# Selected configuration interaction with a rigorous bound on everything left out: 6 electrons in 5 orbitals of 1,3,5-triazine

1,3,5-triazine (C₃H₃N₃, SMILES c1ncncn1, with its heavy atoms numbered from the left). Bond lengths in Å: C1–N2, C5–N6, C1–N6 1.32. We keep 6 electrons in 5 localized RHF/6-31G orbitals, and freeze the other 36. Filled in the mean field: 1 = σ(C1–N6), 2 = sp(N6), 3 = π(C1–N6–C5). Empty: 4 = π*(N2–C1–N6), 5 = σ*(C1–N6). The exchange integrals (pq|pq) listed below are rounded up, to keep the repulsion positive.

H = Σ h_pq E_pq + ½ Σ (pq|rs) (E_pq E_rs − δ_qr E_ps), where E_pq = a†_p↑ a_q↑ + a†_p↓ a_q↓. It is defined by these rounded integrals, in units of 5 millihartree, with h_pq = h_qp and (pq|rs) = (qp|rs) = (rs|pq). Any others are zero.
h11 = −763, h22 = −649, h33 = −570, h44 = −423, h55 = −492, h12 = −31, h15 = 84, h25 = 13, h34 = −63
(11|11) = 161, (11|22) = 104, (11|33) = 100, (11|44) = 97, (11|55) = 143, (22|22) = 151, (22|33) = 96, (22|44) = 72, (22|55) = 104, (33|33) = 92, (33|44) = 76, (33|55) = 96, (44|44) = 96, (44|55) = 98, (55|55) = 139
(12|12) = 7, (13|13) = 10, (14|14) = 5, (15|15) = 34, (23|23) = 8, (24|24) = 4, (25|25) = 7, (34|34) = 17, (35|35) = 5, (45|45) = 7
(11|12) = 1, (11|15) = −9, (11|25) = −9, (11|34) = 4, (22|12) = 8, (22|15) = −27, (22|25) = 1, (22|34) = 23, (33|12) = 1, (33|15) = −13, (33|25) = −1, (33|34) = 13, (44|12) = −1, (44|15) = 8, (44|25) = −5, (44|34) = −7, (55|15) = −7, (55|25) = −7, (55|34) = 3
(12|15) = −4, (12|25) = −4, (12|34) = 2, (13|14) = −1, (13|23) = 4, (13|24) = 3, (13|35) = −2, (13|45) = −7, (14|23) = 1, (14|35) = −4, (14|45) = 3, (15|25) = −2, (15|34) = −18, (23|24) = 5, (23|35) = −2, (23|45) = −2, (24|35) = −1, (24|45) = −2, (25|34) = 3

Proved bounds are rounded outwards, and the gaps between them come from the printed numbers. Means, estimates and other approximate numbers below are rounded one at a time, so a list of them can miss its exact total in the last digit, and one that shows as zero may just be small.

Let E be the lowest energy of 6 electrons with total spin 0. Diagonalizing H among a few configurations gives an upper bound, and second-order perturbation theory estimates what the others add. The aim is to turn that estimate into a lower bound, without using any matrix element between two of the others. Write n1 = E_11, T12 = E_12 + E_21 and so on.

## A cheap bound that depends only on the occupations

Let δn = n − (2, 2, 2, 0, 0), and let X_pq be δn_p for p = q and T_pq for p < q. Let W = ½ Σ (pq|rs) X_pq X_rs, summed over p ≤ q and r ≤ s. Then H − W is a one-electron operator, which is h plus the mean field's Hartree potential, less its Hartree energy and the self-interaction ½ Σ (pr|rq) E_pq:
H − W = −2482 − 141.5 δn1 − 35.5 δn2 − 60 δn3 + 2.5 δn4 + 98 δn5 − 16.5 T12 − 4.5 T15 + 2 T25 + 12 T34
Completing the square on each T in W leaves a screened repulsion between the δn alone. Rounded, with its diagonal lowered until an exact Cholesky factorization shows that W − W′ is a sum of squares, it is
W′ = 67 δn1² + 57.5 δn2² + 38.5 δn3² + 44 δn4² + 60 δn5² + 99 δn1 δn2 + 88 δn1 δn3 + 89 δn1 δn4 + 121 δn1 δn5 + 79 δn2 δn3 + 82 δn2 δn4 + 101 δn2 δn5 + 77 δn3 δn4 + 86 δn3 δn5 + 91 δn4 δn5
Squaring a_p ± a_q and its adjoint shows that ±T_pq is at most n_p + n_q, at most 4 − n_p − n_q, and so at most 2. Bound each T in H − W by the first of these if the mean field puts fewer than two electrons in p and q, by the second if it puts more, and otherwise by 2. Then H ≥ M, where
M = −2519 − 125 δn1 − 19 δn2 − 60 δn3 + 2.5 δn4 + 98 δn5 + W′

From here on, write the occupations in a row, and measure energies from that of the mean-field determinant 22200, which is −2410. M is −109 there, so it is a poor bound by itself. But it is positive for most occupations, and only three of the 45 ways to occupy the orbitals with this spin have M ≤ 0:
22200: −109, 22110: −41, 21210: −68

## Completing the square on the coupling

Let P project on some chosen occupations, with all their spin couplings, and Q on the rest. Take an energy L below the M of all the rest, and let D = Q (M − L) Q and C = Q H P. Then
H − L = (D + C)† D⁻¹ (D + C) + Q (H − M) Q + [P (H − L) P − C† D⁻¹ C].
The first two terms are nonnegative, so E ≥ L whenever the small matrix in brackets is. That matrix is second-order perturbation theory, with M in its denominators in place of the true energies. In each round below, the matrix in brackets was checked to be positive in exact arithmetic, and the upper bound, which is the lowest eigenvalue of PHP rounded up, was checked too. We stop if the two bounds differ by less than 1 millihartree plus 12% of the upper bound's size. Start with P as the occupations just listed.

## Round 1

P has three states. The upper bound is 0.00, and the highest L that works is −17.39. The lowest eigenvector x of the matrix in brackets has its main weights of about 0.97 on 22200 and 0.03 on 22110.
For the main occupations outside P, the table shows the length v of the part of Hx that has them, the mean energy H̄ of that part, and how much it lowers the energy of x in perturbation theory and in the bound. The table has up to ten of them, those for which its last column is largest.

| occupations | v | H̄ | M | v²/(H̄ − L) | v²/(M − L) |
| --- | --- | --- | --- | --- | --- |
| 22020 | 21.53 | 208.0 | 38 | 2.06 | 8.37 |
| 22002 | 4.93 | 361.0 | 257 | 0.06 | 0.09 |
| 21111 | 8.04 | 293.8 | 94.5 | 0.21 | 0.58 |
| 20220 | 5.13 | 275.0 | 12 | 0.09 | 0.90 |
| 20202 | 6.90 | 410.0 | 191 | 0.11 | 0.23 |
| 12201 | 6.28 | 284.0 | 120 | 0.13 | 0.29 |
| 12111 | 37.04 | 387.6 | 192 | 3.39 | 6.55 |
| 12021 | 5.40 | 495.0 | 275 | 0.06 | 0.10 |
| 02220 | 4.69 | 383.0 | 234 | 0.05 | 0.09 |
| 02202 | 33.51 | 514.0 | 361 | 2.11 | 2.97 |

Summed over everything outside P, with unrounded values, the energy of x is lowered by about 8.36 in perturbation theory and by 20.31 in the bound.
In the table, the difference is largest for 22020 and 12111, so move those into P.

## Round 2

P has six states. The upper bound is −3.97, and the highest L that works is −9.85. The lowest eigenvector x of the matrix in brackets has its main weights of about 1.00 on 21210.
So L is now limited by a state that is unlike the mean field. What lowers it most is its coupling to 21120, whose M is 17.85 above L.

| occupations | v | H̄ | M | v²/(H̄ − L) | v²/(M − L) |
| --- | --- | --- | --- | --- | --- |
| 21120 | 35.00 | 224.0 | 8 | 5.24 | 68.63 |
| 21012 | 5.00 | 488.0 | 282 | 0.05 | 0.09 |
| 20211 | 8.00 | 330.0 | 88.5 | 0.19 | 0.65 |
| 20121 | 5.00 | 478.0 | 166.5 | 0.05 | 0.14 |
| 12210 | 25.00 | 165.0 | 40.5 | 3.57 | 12.41 |
| 12120 | 3.00 | 279.0 | 118.5 | 0.03 | 0.07 |
| 11211 | 46.75 | 372.9 | 161 | 5.71 | 12.79 |
| 11121 | 23.15 | 508.8 | 241 | 1.03 | 2.14 |
| 02211 | 4.00 | 436.0 | 284.5 | 0.04 | 0.05 |
| 01212 | 34.00 | 604.0 | 402 | 1.88 | 2.81 |

Summed over everything outside P, with unrounded values, the energy of x is lowered by about 17.82 in perturbation theory and by 99.82 in the bound.
In the table, the difference is largest for 21120, so move that into P.

## Round 3

P has seven states. The upper bound is −3.97, and the highest L that works is −8.75. The lowest eigenvector x of the matrix in brackets has its main weights of about 0.98 on 22200.

| occupations | v | H̄ | M | v²/(H̄ − L) | v²/(M − L) |
| --- | --- | --- | --- | --- | --- |
| 22002 | 5.48 | 361.0 | 257 | 0.08 | 0.11 |
| 21111 | 8.43 | 295.6 | 94.5 | 0.23 | 0.69 |
| 20220 | 3.81 | 275.0 | 12 | 0.05 | 0.70 |
| 20202 | 6.95 | 410.0 | 191 | 0.12 | 0.24 |
| 12201 | 2.92 | 284.0 | 120 | 0.03 | 0.07 |
| 12021 | 4.41 | 495.0 | 275 | 0.04 | 0.07 |
| 11202 | 2.29 | 417.0 | 250.5 | 0.01 | 0.02 |
| 02220 | 5.19 | 383.0 | 234 | 0.07 | 0.11 |
| 02202 | 31.78 | 514.0 | 361 | 1.93 | 2.73 |
| 02022 | 5.12 | 728.0 | 524 | 0.04 | 0.05 |

Summed over everything outside P, with unrounded values, the energy of x is lowered by about 2.60 in perturbation theory and by 4.81 in the bound.
In the table, the difference is largest for 21111, 20220 and 02202, so move those into P.

## Round 4

P has eleven states. The upper bound is −6.19, and the highest L that works is −6.89. The lowest eigenvector x of the matrix in brackets has its main weights of about 0.98 on 22200.

Summed over everything outside P, with unrounded values, the energy of x is lowered by about 0.40 in perturbation theory and by 0.70 in the bound.
The two bounds are now close, so stop here.

## Result

So −2416.89 ≤ E ≤ −2416.19 is proved for this Hamiltonian. The window is 0.70 wide (about 3.5 millihartree), against the 6.19 by which the upper bound lies below the mean-field determinant. Diagonalizing in floating point gives E ≈ −2416.59, which isn't part of the proof.

# The same method for 6 electrons in 5 orbitals of the molecule C1=NCC1

The molecule C₃H₅N (SMILES C1=NCC1, with its heavy atoms numbered from the left). Bond lengths in Å: C1–N 1.28; N–C3 1.47. We keep 6 electrons in 5 localized RHF/6-31G* orbitals, and freeze the other 24. Filled in the mean field: 1 = σ(N–C3), 2 = sp(N), 3 = π(C1–N). Empty: 4 = π*(C1–N), 5 = σ*(N–C3). The exchange integrals (pq|pq) listed below are rounded up, to keep the repulsion positive.

H = Σ h_pq E_pq + ½ Σ (pq|rs) (E_pq E_rs − δ_qr E_ps), where E_pq = a†_p↑ a_q↑ + a†_p↓ a_q↓. It is defined by these rounded integrals, in millihartree, with h_pq = h_qp and (pq|rs) = (qp|rs) = (rs|pq). Any others are zero.
h11 = −3369, h22 = −3205, h33 = −2707, h44 = −2343, h55 = −2333, h12 = −168, h15 = −489, h25 = −42, h34 = 550
(11|11) = 744, (11|22) = 506, (11|33) = 446, (11|44) = 435, (11|55) = 660, (22|22) = 762, (22|33) = 469, (22|44) = 475, (22|55) = 492, (33|33) = 498, (33|44) = 500, (33|55) = 417, (44|44) = 535, (44|55) = 412, (55|55) = 646
(12|12) = 30, (13|13) = 24, (14|14) = 19, (15|15) = 169, (23|23) = 36, (24|24) = 46, (25|25) = 37, (34|34) = 150, (35|35) = 13, (45|45) = 16
(11|12) = 23, (11|15) = 50, (11|25) = 46, (11|34) = −122, (22|12) = 25, (22|15) = 148, (22|25) = −12, (22|34) = −163, (33|15) = 91, (33|25) = −6, (33|34) = −40, (44|12) = 5, (44|15) = 97, (44|25) = −3, (44|34) = −14, (55|12) = 12, (55|15) = 19, (55|25) = 35, (55|34) = −114
(12|15) = 20, (12|25) = 26, (12|34) = −17, (13|14) = −20, (13|23) = 12, (13|24) = −16, (13|35) = 14, (13|45) = −16, (14|23) = −13, (14|24) = 16, (14|35) = −14, (14|45) = 16, (15|25) = −9, (15|34) = −59, (23|24) = −38, (23|35) = 7, (23|45) = −9, (24|35) = −9, (24|45) = 12, (25|34) = −7, (35|45) = −13

Let E be the lowest energy of 6 electrons with total spin 0.

## A cheap bound that depends only on the occupations

Let δn = n − (2, 2, 2, 0, 0), and let X_pq be δn_p for p = q and T_pq for p < q. Let W = ½ Σ (pq|rs) X_pq X_rs, summed over p ≤ q and r ≤ s. Then H − W is a one-electron operator, which is h plus the mean field's Hartree potential, less its Hartree energy and the self-interaction ½ Σ (pr|rq) E_pq:
H − W = −11488 − 470 δn1 − 186.5 δn2 − 241.5 δn3 + 94 δn4 + 364.5 δn5 − 105.5 T12 + 26.5 T15 − 17 T25 − 37.5 T34
Completing the square on each T in W leaves a screened repulsion between the δn alone. Rounded, with its diagonal lowered until an exact Cholesky factorization shows that W − W′ is a sum of squares, it is
W′ = 270.5 δn1² + 261 δn2² + 217 δn3² + 233.5 δn4² + 242.5 δn5² + 410 δn1 δn2 + 387 δn1 δn3 + 397 δn1 δn4 + 484 δn1 δn5 + 393 δn2 δn3 + 417 δn2 δn4 + 414 δn2 δn5 + 439 δn3 δn4 + 376 δn3 δn5 + 395 δn4 δn5
Squaring a_p ± a_q and its adjoint shows that ±T_pq is at most n_p + n_q, at most 4 − n_p − n_q, and so at most 2. Bound each T in H − W by the first of these if the mean field puts fewer than two electrons in p and q, by the second if it puts more, and otherwise by 2. Then H ≥ M, where
M = −11650 − 364.5 δn1 − 81 δn2 − 241.5 δn3 + 94 δn4 + 364.5 δn5 + W′

From here on, write the occupations in a row, and measure energies from that of the mean-field determinant 22200, which is −11054. M is −596 there, so it is a poor bound by itself. But it is positive for most occupations, and only five of the 45 ways to occupy the orbitals with this spin have M ≤ 0:
22200: −596, 22110: −249, 21210: −343.5, 21201: −61, 12210: −30.5

## Completing the square on the coupling

In each round below, the matrix in brackets was checked to be positive in exact arithmetic, and the upper bound, which is the lowest eigenvalue of PHP rounded up, was checked too. Start with P as the occupations just listed.

## Round 1

P has five states. The upper bound is 0.0, and the highest L that works is −144.2. The lowest eigenvector x of the matrix in brackets has its main weights of about 1.00 on 22200.

| occupations | v | H̄ | M | v²/(H̄ − L) | v²/(M − L) |
| --- | --- | --- | --- | --- | --- |
| 22020 | 151.8 | 735 | 121 | 26.2 | 86.9 |
| 21111 | 16.0 | 980 | 281 | 0.2 | 0.6 |
| 20220 | 49.3 | 1131 | 64 | 1.9 | 11.7 |
| 20202 | 37.0 | 1804 | 653 | 0.7 | 1.7 |
| 12201 | 7.7 | 1039 | 162 | 0.1 | 0.2 |
| 12111 | 106.2 | 1516 | 518 | 6.8 | 17.0 |
| 11220 | 24.4 | 1174 | 285 | 0.5 | 1.4 |
| 11202 | 12.8 | 1590 | 694 | 0.1 | 0.2 |
| 02220 | 20.7 | 1651 | 749 | 0.2 | 0.5 |
| 02202 | 168.6 | 1810 | 978 | 14.5 | 25.3 |

Summed over everything outside P, with unrounded values, the energy of x is lowered by about 51.4 in perturbation theory and by 145.8 in the bound.
In the table, the difference is largest for 22020, so move that into P.

## Round 2

P has six states. The upper bound is −29.6, and the highest L that works is −85.0. The lowest eigenvector x of the matrix in brackets has its main weights of about 0.97 on 22200 and 0.02 on 22020.

| occupations | v | H̄ | M | v²/(H̄ − L) | v²/(M − L) |
| --- | --- | --- | --- | --- | --- |
| 21111 | 17.9 | 969 | 281 | 0.3 | 0.9 |
| 20220 | 42.4 | 1131 | 64 | 1.5 | 12.1 |
| 20202 | 36.6 | 1804 | 653 | 0.7 | 1.8 |
| 12201 | 6.2 | 1039 | 162 | 0.0 | 0.2 |
| 12111 | 90.9 | 1492 | 518 | 5.2 | 13.7 |
| 11220 | 21.1 | 1174 | 285 | 0.4 | 1.2 |
| 11202 | 12.8 | 1590 | 694 | 0.1 | 0.2 |
| 02220 | 16.4 | 1651 | 749 | 0.2 | 0.3 |
| 02202 | 166.7 | 1810 | 978 | 14.7 | 26.1 |
| 02022 | 26.4 | 2553 | 1731 | 0.3 | 0.4 |

Summed over everything outside P, with unrounded values, the energy of x is lowered by about 23.4 in perturbation theory and by 57.1 in the bound.
In the table, the difference is largest for 20220, 12111 and 02202, so move those into P.

## Round 3

P has ten states. The upper bound is −50.0, and the highest L that works is −67.9. The lowest eigenvector x of the matrix in brackets has its main weights of about 0.99 on 21210.
So L is now limited by a state that is unlike the mean field. What lowers it most is its coupling to 21120, whose M is 75.4 above L.

| occupations | v | H̄ | M | v²/(H̄ − L) | v²/(M − L) |
| --- | --- | --- | --- | --- | --- |
| 22101 | 7.6 | 634 | 93.5 | 0.1 | 0.4 |
| 21120 | 180.1 | 808 | 7.5 | 37.0 | 430.2 |
| 21102 | 12.9 | 1553 | 716.5 | 0.1 | 0.2 |
| 20211 | 22.8 | 1305 | 277.5 | 0.4 | 1.5 |
| 20121 | 10.9 | 1678 | 623.5 | 0.1 | 0.2 |
| 12120 | 15.6 | 1042 | 334.5 | 0.2 | 0.6 |
| 11211 | 69.0 | 1470 | 408.5 | 3.1 | 10.0 |
| 11121 | 76.2 | 1837 | 768.5 | 3.0 | 6.9 |
| 02211 | 26.9 | 1568 | 782.5 | 0.4 | 0.9 |
| 01212 | 166.9 | 2240 | 1218.5 | 12.1 | 21.7 |

Summed over everything outside P, with unrounded values, the energy of x is lowered by about 56.7 in perturbation theory and by 472.7 in the bound.
In the table, the difference is largest for 21120, so move that into P.

## Round 4

P has eleven states. The upper bound is −50.0, and the highest L that works is −55.8. The lowest eigenvector x of the matrix in brackets has its main weights of about 0.95 on 22200 and 0.03 on 22020.

Summed over everything outside P, with unrounded values, the energy of x is lowered by about 2.7 in perturbation theory and by 5.9 in the bound.
The two bounds are now close, so stop here.

## Result

So −11109.8 ≤ E ≤ −11104.0 is proved for this Hamiltonian. The window is 5.8 millihartree wide, against the 50 by which the upper bound lies below the mean-field determinant. Diagonalizing in floating point gives E ≈ −11106.8, which isn't part of the proof.